A lower bound worked in full for triplet isocyanocarbene (HCNC), (4e, 4o)

The model geometry, chosen for the triplet, is planar Cs, with these bond lengths in Å: C1–N 1.28; C2–N 1.21; C1–H 1.07. Angles: C1–N–C2 180°, H–C1–N 137°. H is the Coulomb Hamiltonian of 4 electrons in the 4 natural orbitals of a ³A″ CASSCF/cc-pVDZ solution, with 8 inner orbitals (8 a′) kept full.

Orbitals (Cs labels; main atomic weights):
1 (a″): π(C–N); N 2p 63%, C2 2p 24%
2 (a′): on C1; C1 2p 69%, C1 2s 17%
3 (a″): nonbonding π; C1 2p 73%, C2 2p 25%
4 (a″): π*(C–N); C2 2p 49%, N 2p 36%

With E_pq = Σ_σ a†_pσ a_qσ, and leaving out the constant energy of the nuclei and inner orbitals, H = Σ h_pq E_pq + ½ Σ (pq|rs)(E_pq E_rs − δ_qr E_ps). The integrals below, rounded to whole millihartrees (mEh), define this finite model, whose lower bounds say nothing about the continuum. Those not related to them by permutation symmetry are zero.
h₁₁ = −1727, h₂₂ = −1497, h₃₃ = −1406, h₄₄ = −1163, h₁₃ = −95, h₁₄ = 178, h₃₄ = −84
(11|11) = 517, (22|22) = 555, (33|33) = 437, (44|44) = 505, (11|22) = 325, (11|33) = 359, (11|44) = 490, (22|33) = 425, (22|44) = 319, (33|44) = 360
(12|12) = 6, (13|13) = 71, (14|14) = 124, (23|23) = 31, (24|24) = 10, (34|34) = 88
(11|13) = −31, (11|14) = −108, (11|34) = −14, (12|23) = 10, (12|24) = 5, (13|14) = −14, (13|22) = 78, (13|33) = 54, (13|34) = 72, (13|44) = −46, (14|22) = −19, (14|33) = −3, (14|34) = −33, (14|44) = −69, (22|34) = 94, (23|24) = 14, (33|34) = 62, (34|44) = −38

Enclose its lowest triplet energy E by a trial state and a certificate short enough to check.

Energy bounds are rounded outwards (lower ones down, upper ones up), and floors on eigenvalues and the certificate's constant are rounded down. Gaps come from the printed energies.

The determinant Φ with occupations |2110⟩ and parallel open spins has E₀ = 2h₁₁ + h₂₂ + h₃₃ + (11|11) + 2(11|22) + 2(11|33) + (22|33) − (12|12) − (13|13) − (23|23) = −4155. These orthogonal functions have its spin:
E₄₁²Φ/2, with coupling to Φ (14|14) = 124, lies −2h₁₁ + 2h₄₄ − (11|11) + (44|44) − 2(11|22) − 2(11|33) + 2(22|44) + 2(33|44) + (12|12) + (13|13) − (24|24) − (34|34) = 1085 above it
E₄₃E₃₁Φ, with squared norm 2 and coupling to Φ h₁₄ + (11|14) + (13|34) + (14|22) + (14|33) = 120
E₂₁E₄₂Φ, with squared norm 2 and coupling to Φ −h₁₄ − (11|14) + 2(12|24) + (13|34) − (14|22) − (14|33) = 34
E₄₁E₄₃Φ, with coupling to Φ (14|34) = −33
On Φ and these, H − E₀ has the lower triangle [0; 124, 1085; 120, −62, 1208; 34, −92, −74, 880; −33, 86, −84, −28, 913]. The coefficients 1, −0.12, −0.1, −0.06, 0.04 give E ≤ −4155 − 31.8672/1.0432 ≤ −4185.54. Full CI, which is numerically exact, gives E ≤ −4187.412, so the correlation energy E₀ − E is 32.412 mEh.

On 4 electrons, H is a sum over pairs of K = (h + h′)/3 + v, where h and h′ act on the pair's two electrons and v is their repulsion. A triplet has on average 2 singlet and 4 triplet pairs. Each costs at least K's lowest eigenvalue for its spin (the D condition). The normalized pair 11 has 2×(−1727)/3 + 517 = −634.3, and 12 has (−1727 − 1497)/3 + 325 ± 6. Here are K's blocks, as rounded lower triangles, each with a floor on its eigenvalues that was proved by exact elimination.
Singlet 11, 13, 14, 22, 33, 34, 44: [−634.3; −88.6, −614.3; −68.8, −56.0, −349.3; 6.0, 14.1, 7.1, −443.0; 71.0, 31.6, 101.8, 31.0, −500.3; −19.8, 128.3, −110.7, 19.8, 48.1, −408.3; 124.0, −46.7, −13.7, 10.0, 88.0, −93.3, −270.3] ≥ −772.6
Singlet 12, 23, 24: [−743.7; 56.3, −511.7; 45.3, 80.0, −557.7] ≥ −760.7
Triplet 12, 23, 24: [−755.7; −36.3, −573.7; −35.3, 52.0, −577.7] ≥ −766.3
Triplet 13, 14, 34: [−756.3; −28.0, −597.3; 15.7, −44.7, −584.3] ≥ −761.6
So E ≥ −2×772.6 − 4×766.3 = −4610.4, a gap of 1305% of the correlation energy.

Holes give the Q condition. The full shell has the Fock elements F₁₁ = −1727 + 517 + 2×325 − 6 + 2×359 − 71 + 2×490 − 124 = 937, F₂₂ = −1497 + 555 + 2×325 − 6 + 2×425 − 31 + 2×319 − 10 = 1149, F₃₃ = −1406 + 437 + 2×359 − 71 + 2×425 − 31 + 2×360 − 88 = 1129, F₄₄ = −1163 + 505 + 2×490 − 124 + 2×319 − 10 + 2×360 − 88 = 1458, F₁₃ = 15, F₁₄ = −120 and F₃₄ = 100, and the energy tr(h + F) = −1120. Its 4 holes have −F for h and the same repulsion, and form 2 singlet and 4 triplet pairs.
Singlet 11, 13, 14, 22, 33, 34, 44: [−107.7; −50.9, −258.7; −96.2, −61.3, −184.3; 6.0, 14.1, 7.1, −211.0; 71.0, 69.3, 101.8, 31.0, −315.7; −19.8, 109.0, −84.0, 19.8, 40.5, −414.3; 124.0, −46.7, −41.0, 10.0, 88.0, −100.9, −467.0] ≥ −612.1
Singlet 12, 23, 24: [−364.3; 83.0, −303.3; 26.0, 74.7, −540.0] ≥ −561.7
Triplet 12, 23, 24: [−376.3; −63.0, −365.3; −16.0, 46.7, −560.0] ≥ −570.7
Triplet 13, 14, 34: [−400.7; −33.3, −432.3; 35.0, −18.0, −590.3] ≥ −597.5
So E ≥ −1120 − 2×612.1 − 4×597.5 = −4734.2, a gap of 1687%.

Subtracting squares first does better. Let γ_pq = ⟨E_pq⟩ and Γ_pq,rs = Σ_στ ⟨a†_pσ a†_qτ a_sτ a_rσ⟩ = Γ_qp,sr = Γ_rs,pq in a real state, so that ⟨H⟩ = Σ h_pq γ_pq + ½ Σ (pr|qs) Γ_pq,rs. ‖B‖² is ⟨B†B⟩ summed over any spin components, P†_pq = a†_p↑a†_q↓ + a†_q↑a†_p↓ (one term if p = q), and σ_pq = a†_p σ a_q with Pauli's matrices.
s₁ = ‖P†₁₁ − 0.38P†₁₃ + 0.2P†₄₄ − 0.08P†₃₄‖² = 1.3416 − 1.1444γ₁₁ − 0.1508γ₃₃ − 0.0464γ₄₄ + 0.76γ₁₃ − 0.0608γ₁₄ + 0.032γ₃₄ + 0.5Γ₁₁,₁₁ + 0.1444Γ₁₃,₁₃ + 0.1444Γ₁₃,₃₁ + 0.0064Γ₃₄,₃₄ + 0.0064Γ₃₄,₄₃ + 0.02Γ₄₄,₄₄ − 0.76Γ₁₁,₁₃ − 0.16Γ₁₁,₃₄ + 0.2Γ₁₁,₄₄ + 0.0608Γ₁₃,₃₄ + 0.0608Γ₁₃,₄₃ − 0.152Γ₁₃,₄₄ − 0.032Γ₃₄,₄₄
s₂ = ‖P†₁₁ − 0.99P†₁₄ + 0.18P†₄₄‖² = 2.9926 − 1.9801γ₁₁ − 1.0125γ₄₄ + 2.3364γ₁₄ + 0.5Γ₁₁,₁₁ + 0.9801Γ₁₄,₁₄ + 0.9801Γ₁₄,₄₁ + 0.0162Γ₄₄,₄₄ − 1.98Γ₁₁,₁₄ + 0.18Γ₁₁,₄₄ − 0.3564Γ₁₄,₄₄
s₃ = ‖E₃₄ + 0.8E₁₃ + 0.28E₃₁ + 0.2E₄₃‖² = 0.0784γ₁₁ + 0.68γ₃₃ + γ₄₄ + 0.56γ₁₄ + 0.7184Γ₁₃,₃₁ + 1.04Γ₃₄,₄₃ + 0.448Γ₁₁,₃₃ + 0.88Γ₁₃,₃₄ + 1.712Γ₁₄,₃₃ + 0.4Γ₃₃,₄₄
s₄ = ‖E₁₂ + 0.13E₂₃ + 0.11E₃₂‖² = 1.0121γ₂₂ + 0.0169γ₃₃ + Γ₁₂,₂₁ + 0.029Γ₂₃,₃₂ + 0.22Γ₁₂,₂₃ + 0.26Γ₁₃,₂₂ + 0.0286Γ₂₂,₃₃
s₅ = ‖E₂₃ − 0.96E₂₄ − 0.04E₂₁‖² = 0.0016γ₁₁ + γ₃₃ + 0.9216γ₄₄ − 0.08γ₁₃ + 0.0768γ₁₄ − 1.92γ₃₄ + 0.0016Γ₁₂,₂₁ + Γ₂₃,₃₂ + 0.9216Γ₂₄,₄₂ − 0.08Γ₁₂,₂₃ + 0.0768Γ₁₂,₂₄ − 1.92Γ₂₃,₄₂
s₆ = ‖−0.98E₂₂ − 0.73E₁₃ − 0.2E₄₃ + 1‖² = 1 − 0.9996γ₂₂ + 0.5729γ₃₃ − 1.46γ₁₃ − 0.4γ₃₄ + 0.5329Γ₁₃,₃₁ + 0.9604Γ₂₂,₂₂ + 0.04Γ₃₄,₄₃ + 1.4308Γ₁₂,₃₂ + 0.292Γ₁₃,₃₄ + 0.392Γ₂₃,₂₄
s₇ = ‖E₂₂ + 0.56E₃₄ − 0.5E₁₁ − 0.45E₄₄‖² = 0.25γ₁₁ + γ₂₂ + 0.5161γ₄₄ + 0.25Γ₁₁,₁₁ − Γ₁₂,₁₂ + 0.45Γ₁₄,₁₄ + Γ₂₂,₂₂ − 0.9Γ₂₄,₂₄ + 0.3136Γ₃₄,₄₃ + 0.2025Γ₄₄,₄₄ − 0.56Γ₁₃,₁₄ + 1.12Γ₂₃,₂₄ − 0.504Γ₃₄,₄₄
s₈ = ‖P†₃₃ + 0.63P†₁₃ + 0.13P†₃₄‖² = 1.8276 − 0.3969γ₁₁ − 1.4138γ₃₃ − 0.0169γ₄₄ − 1.26γ₁₃ − 0.1638γ₁₄ − 0.26γ₃₄ + 0.3969Γ₁₃,₁₃ + 0.3969Γ₁₃,₃₁ + 0.5Γ₃₃,₃₃ + 0.0169Γ₃₄,₃₄ + 0.0169Γ₃₄,₄₃ + 1.26Γ₁₃,₃₃ + 0.1638Γ₁₃,₃₄ + 0.1638Γ₁₃,₄₃ + 0.26Γ₃₃,₃₄
s₉ = ‖P†₃₃ + 0.7P†₁₁‖² = 1.49 − 0.49γ₁₁ − γ₃₃ + 0.245Γ₁₁,₁₁ + 0.5Γ₃₃,₃₃ + 0.7Γ₁₁,₃₃
s₁₀ = ‖σ₁₄ + 0.43σ₁₃ − 0.17σ₄₁ − 0.12σ₃₃‖² = 0.0867γ₁₁ + 0.5979γ₃₃ + 3γ₄₄ + 2.58γ₃₄ − 0.3698Γ₁₃,₁₃ − 0.1849Γ₁₃,₃₁ − 2.0578Γ₁₄,₁₄ − 1.0289Γ₁₄,₄₁ − 0.0432Γ₃₃,₃₃ + 0.4386Γ₁₁,₃₄ + 1.02Γ₁₁,₄₄ − 1.72Γ₁₃,₁₄ + 0.3096Γ₁₃,₃₃ + 0.3984Γ₁₃,₃₄ − 0.86Γ₁₃,₄₁ + 0.1992Γ₁₃,₄₃

In ⟨H⟩ − 140s₁ − 78.5s₂ − 84s₃ − 62.6s₄ − 31.6s₅ − 66s₆ − 29s₇ − 31s₈ − 28.8s₉ − 18s₁₀, these coefficients change:
constant: −1.3416×140 − 2.9926×78.5 − 66 − 1.8276×31 − 1.49×28.8 ≥ −588.32
γ₁₁: −1727 + 1.1444×140 + 1.9801×78.5 − 0.0784×84 − 0.0016×31.6 − 0.25×29 + 0.3969×31 + 0.49×28.8 − 0.0867×18 ≈ −1400.38
γ₂₂: −1497 − 1.0121×62.6 + 0.9996×66 − 29 ≈ −1523.38
γ₃₃: −1406 + 0.1508×140 − 0.68×84 − 0.0169×62.6 − 31.6 − 0.5729×66 + 1.4138×31 + 28.8 − 0.5979×18 ≈ −1450.61
γ₄₄: −1163 + 0.0464×140 + 1.0125×78.5 − 84 − 0.9216×31.6 − 0.5161×29 + 0.0169×31 − 3×18 ≈ −1258.59
γ₁₃: −190 − 0.76×140 + 0.08×31.6 + 1.46×66 + 1.26×31 ≈ −158.45
γ₁₄: 356 + 0.0608×140 − 2.3364×78.5 − 0.56×84 − 0.0768×31.6 + 0.1638×31 ≈ 136.72
γ₃₄: −168 − 0.032×140 + 1.92×31.6 + 0.4×66 + 0.26×31 − 2.58×18 ≈ −123.79
Γ₁₁,₁₁: 258.5 − 0.5×140 − 0.5×78.5 − 0.25×29 − 0.245×28.8 ≈ 134.94
Γ₁₂,₁₂: 325 + 29 = 354
Γ₁₂,₂₁: 6 − 62.6 − 0.0016×31.6 ≈ −56.65
Γ₁₃,₁₃: 359 − 0.1444×140 − 0.3969×31 + 0.3698×18 ≈ 333.14
Γ₁₃,₃₁: 71 − 0.1444×140 − 0.7184×84 − 0.5329×66 − 0.3969×31 + 0.1849×18 ≈ −53.71
Γ₁₄,₁₄: 490 − 0.9801×78.5 − 0.45×29 + 2.0578×18 ≈ 437.05
Γ₁₄,₄₁: 124 − 0.9801×78.5 + 1.0289×18 ≈ 65.58
Γ₂₂,₂₂: 277.5 − 0.9604×66 − 29 ≈ 185.11
Γ₂₃,₃₂: 31 − 0.029×62.6 − 31.6 ≈ −2.42
Γ₂₄,₂₄: 319 + 0.9×29 = 345.1
Γ₂₄,₄₂: 10 − 0.9216×31.6 ≈ −19.12
Γ₃₃,₃₃: 218.5 − 0.5×31 − 0.5×28.8 + 0.0432×18 ≈ 189.38
Γ₃₄,₃₄: 360 − 0.0064×140 − 0.0169×31 ≈ 358.58
Γ₃₄,₄₃: 88 − 0.0064×140 − 1.04×84 − 0.04×66 − 0.3136×29 − 0.0169×31 ≈ −12.51
Γ₄₄,₄₄: 252.5 − 0.02×140 − 0.0162×78.5 − 0.2025×29 ≈ 242.56
Γ₁₁,₁₃: −62 + 0.76×140 = 44.4
Γ₁₁,₁₄: −216 + 1.98×78.5 = −60.57
Γ₁₁,₃₃: 71 − 0.448×84 − 0.7×28.8 ≈ 13.21
Γ₁₁,₃₄: −28 + 0.16×140 − 0.4386×18 ≈ −13.49
Γ₁₁,₄₄: 124 − 0.2×140 − 0.18×78.5 − 1.02×18 = 63.51
Γ₁₂,₂₃: 20 − 0.22×62.6 + 0.08×31.6 ≈ 8.76
Γ₁₂,₂₄: 10 − 0.0768×31.6 ≈ 7.57
Γ₁₂,₃₂: 156 − 1.4308×66 ≈ 61.57
Γ₁₃,₁₄: −28 + 0.56×29 + 1.72×18 = 19.2
Γ₁₃,₂₂: 20 − 0.26×62.6 ≈ 3.72
Γ₁₃,₃₃: 108 − 1.26×31 − 0.3096×18 ≈ 63.37
Γ₁₃,₃₄: 144 − 0.0608×140 − 0.88×84 − 0.292×66 − 0.1638×31 − 0.3984×18 ≈ 30.05
Γ₁₃,₄₁: −28 + 0.86×18 = −12.52
Γ₁₃,₄₃: −6 − 0.0608×140 − 0.1638×31 − 0.1992×18 ≈ −23.18
Γ₁₃,₄₄: −66 + 0.152×140 = −44.72
Γ₁₄,₃₃: 144 − 1.712×84 ≈ 0.19
Γ₁₄,₄₄: −138 + 0.3564×78.5 ≈ −110.02
Γ₂₂,₃₃: 31 − 0.0286×62.6 ≈ 29.21
Γ₂₃,₂₄: 188 − 0.392×66 − 1.12×29 ≈ 129.65
Γ₂₃,₄₂: 28 + 1.92×31.6 ≈ 88.67
Γ₃₃,₃₄: 124 − 0.26×31 = 115.94
Γ₃₃,₄₄: 88 − 0.4×84 = 54.4
Γ₃₄,₄₄: −76 + 0.032×140 + 0.504×29 ≈ −56.9
Sharing each, unrounded, among its equal moments gives new integrals, and a new K.
Singlet 11, 13, 14, 22, 33, 34, 44: [−663.70; −5.95, −670.90; −10.61, −17.29, −383.69; 6.00, 2.63, 7.07, −645.36; 13.21, 7.46, 0.14, 29.21, −588.32; −9.54, 26.22, −105.41, 19.80, 52.80, −557.00; 63.51, −31.62, −45.57, 10.00, 54.40, −69.41, −353.95] ≥ −677.95
Singlet 12, 23, 24: [−677.24; 8.75, −568.75; 7.57, 88.53, −601.35] ≥ −677.99
Triplet 12, 23, 24: [−563.94; 0.00, −563.92; 0.00, −0.14, −563.10] ≥ −563.95
Triplet 13, 14, 34: [−563.48; −4.77, −514.85; 3.83, −39.41, −531.97] ≥ −563.95
So E ≥ −588.32 − 2×677.99 − 4×563.95 = −4200.10, a gap of 39%, and with the short trial state −4200.10 ≤ E ≤ −4185.54.

What each square buys, with the weights optimized afresh each time:
square | E ≥ with those up to it | E ≥ with all but it
s₁ | −4502 | −4291.9
s₂ | −4424 | −4327.2
s₃ | −4392 | −4292.1
s₄ | −4329.6 | −4298.0
s₅ | −4289.4 | −4233.0
s₆ | −4255.1 | −4280.5
s₇ | −4238.4 | −4250.7
s₈ | −4220.3 | −4228.8
s₉ | −4209.6 | −4218.0
s₁₀ | −4198.7 | −4209.6

A semidefinite program over all squares of aa, a†a† and a†a (DQG) certifies −4190.70 (a gap of 10%, in 0.03 s). Adding T1 and T2′, the sums of two squares of cubic operators whose three-electron terms cancel, gives −4187.413 (within 0.002 mEh).